Inner projections for two electrons on a sphere

Two electrons on the surface of a sphere in ℝ³ have H = −½(∇₁² + ∇₂²) + V, with V = 0.8/r along the chord r, for unit radius. For a radius of 0.8 bohr the energy is E/0.64 hartree. E is the second level of symmetry ³P°, whose states are functions of r times z₁ − z₂.

Bounds are rounded outwards (lower ones down, upper ones up). Gaps come from the printed numbers.

Write the state as f(r) times the free state with orbital momenta 0 and 1. On f, H = 1 + K + V, and means ⟨…⟩ have the weight r³ on [0, 2]. Here Krᵏ = ¼k(k + 4) rᵏ − k(k + 2) rᵏ⁻², so Kr = −3/r + (5/4)r and Kr² = −8 + 3r². Its levels are 0, 3, 8, 15, … ⟨Krᵏ⟩ = 0 and ⟨r⟩ = 8/5 give ⟨r⁻¹⟩ = 2/3, ⟨r²⟩ = 8/3, ⟨r³⟩ = 32/7, ⟨r⁴⟩ = 8 and ⟨r⁵⟩ = 128/9.

Schwarz's inequality gives V ≥ |g⟩⟨g|/⟨g²/V⟩ for any g. Choosing g = (K − ε)f makes this weaker repulsion solvable: it lifts as many of K's levels above ε as the quadratic form G = ⟨fg⟩ + ⟨g²/V⟩ has negative directions. Try f = 1 − (3/8)r², with Kf = 3 − (9/8)r² and 1/V = r/0.8:
⟨f²⟩ = ⟨1 − (3/4)r² + (9/64)r⁴⟩ = 1 − 2 + 9/8 = 1/8
⟨rf²⟩ = ⟨r − (3/4)r³ + (9/64)r⁵⟩ = 8/5 − 24/7 + 2 = 6/35.
So G = (3/14)(ε − 3)² − (1/8)(ε − 3), negative from 3.000 to 3.583. Hence E − 1 ≥ 3.583.

At ε = 3.687, one of two levels must be lifted:
f = 1 + 0.467r − 0.647r²
g = −1.401/r + 1.489 − 1.138079r + 0.444489r²
⟨fg⟩ ≈ ⟨−1.401/r + 0.834733 + 0.463731r − 1.0503769r² + 0.94391348r³ − 0.28758438r⁴⟩ ≈ −0.143944
⟨g²/V⟩ ≈ ⟨2.4535013/r − 5.2152225 + 6.7575229r − 5.7933218r² + 3.2736401r³ − 1.264659r⁴ + 0.24696309r⁵⟩ ≈ 0.143927.
G ≈ −0.000017 < 0, so E − 1 ≥ 3.687. Bazley's projection on 2, 3, 4, 8 and 16 of K's eigenfunctions gives 3.617, 3.669, 3.682, 3.6906 and 3.69191.

Building f from the first n of 1, r, r², …, with Rayleigh–Ritz in the same, encloses E − 1. Gaps are relative to V's shift of this level, about 0.692.
n | lower | upper | gap | time
3 | 3.6871 | 3.6926 | 0.79% | 10 ms
4 | 3.692080 | 3.692107 | 0.0039% | 10 ms
6 | 3.6921055310 | 3.6921055373 | 9.1×10⁻⁷% | 20 ms
So 4.6921055310 ≤ E ≤ 4.6921055373.